Certified bond orders and spin densities of the anion of 1,3,5-triazine in the Hubbard model

The neutral parent is C₃H₃N₃, with the SMILES c1ncncn1. Its six heavy atoms, numbered in that order, have one π orbital each, and the six bonds are 1–2–3–4–5–6 and 1–6. The Hamiltonian is H = −t Σ hᵢⱼ + Σ εᵢnᵢ + U Σ nᵢ↑nᵢ↓, where hᵢⱼ = Σσ (c†ᵢσ cⱼσ + h.c.) hops along a bond. Here t = 1 and U = 2, so energies are in units of t. The site energy εᵢ is −0.5 on nitrogens 2, 4 and 6, and 0 elsewhere.

Consider the lowest state of this finite lattice model with seven π electrons and total spin S = Sᶻ = 1/2, or the equal mixture if there are several. We bound its expectation values of six local operators X, such as h₁₂, Sᶻ₁, n₁↑n₁↓ and S₁·S₂. A bond's order is ⟨hᵢⱼ⟩/2.

Bounds are rounded outwards (lower ones down, upper ones up). Ratios and percentages come from the printed numbers.

The Hückel levels are −2.266, −1.281 (twice), 0.781 (twice) and 1.766, so seven free electrons leave an open shell, with one in the two orbitals at 0.781. A Lanczos vector of spin 1/2 over 300 determinants shows that the lowest doublet has ⟨H⟩ ≤ −5.1828, against −4.8741 for the best determinant found, a correlation energy of 0.3087. So that doublet's ⟨X⟩ lies between the least and greatest values over all moments that obey its ceiling on ⟨H⟩, make ⟨A†B⟩ a positive semidefinite matrix, and have ⟨A†Z⟩ = 0 for Z = Σnᵢ − 7 and the total Sᶻ − 1/2 and S⁺. They are also invariant under the six permutations of the atoms that preserve H. A and B run over 1, cᵢσ, nᵢ, nᵢ↑nᵢ↓, cᵢ↑cᵢ↓ and the spins Sᵢ and the families below, together with adjoints, spin-rotated images and i ↔ j.

level | added | moments | ⟨H⟩ ≥ | room under the ceiling | room/correlation energy | seconds for all X
1 | nᵢ↓cᵢ↑ on the 6 atoms | 72 | −5.5883 | 0.4055 | 131% | 1.6
2 | Sᶻᵢcⱼ↑ + S⁻ᵢcⱼ↓ on the 6 bonds; Sᶻᵢcₖ↑ + S⁻ᵢcₖ↓ on the 6 pairs i, k two bonds apart | 226 | −5.3392 | 0.1564 | 51% | 6.2
3 | c†ᵢσ cⱼσ′ and cᵢσ cⱼσ′ on the 6 bonds; nᵢcⱼ↑ on the 6 bonds; c†ⱼ↓cᵢ↑cᵢ↓ on the 6 bonds; the spin-½ parts of c†cc, one factor per atom, on the 6 connected triples | 937 | −5.2155 | 0.0327 | 11% | 140
4 | stationarity conditions, ⟨[H, A†B]⟩ = 0, true of any eigenstate, for A and B of the form cᵢ↑ or nᵢ↓cᵢ↑ | 937 | −5.2144 | 0.0316 | 10% | 140

Each end of each interval on ⟨X⟩ has its own verified certificate.

X | level 1 | level 2 | level 3 | level 4 | symmetry-averaged trial state
h₁₂ | [0.95, 1.16] | [1.006, 1.151] | [1.0602, 1.1301] | [1.0859, 1.1131] | 1.1042
Sᶻ₁ | [−0.08, 0.27] | [−0.01, 0.20] | [0.0617, 0.1422] | [0.0901, 0.1153] | 0.1035
Sᶻ₂ | [−0.10, 0.24] | [−0.04, 0.17] | [0.0244, 0.1049] | [0.0513, 0.0766] | 0.0632
n₁↑n₁↓ | [0.06, 0.34] | [0.121, 0.300] | [0.1703, 0.2572] | [0.2049, 0.2243] | 0.2164
n₂↑n₂↓ | [0.14, 0.47] | [0.21, 0.43] | [0.2821, 0.3822] | [0.3222, 0.3462] | 0.3382
S₁·S₂ | [−0.49, 0.26] | [−0.250, −0.112] | [−0.197, −0.151] | [−0.187, −0.156] | −0.169

Stationarity narrows the intervals by 33% for S₁·S₂ up to 78% for n₁↑n₁↓.

A worse trial state raises the ceiling. At level 3 the interval for h₁₂ then grows like this:

ceiling raised by | room | interval | width/√room
0 | 0.0327 | [1.0602, 1.1301] | 0.39
0.03 | 0.0627 | [1.0428, 1.1395] | 0.39
0.1 | 0.1327 | [1.0115, 1.1518] | 0.39
0.5 | 0.5327 | [0.8890, 1.1667] | 0.38

From the first row to the third, the width goes as the room to the power 0.50, near the ½ expected if the least energy at fixed ⟨X⟩ is quadratic in ⟨X⟩.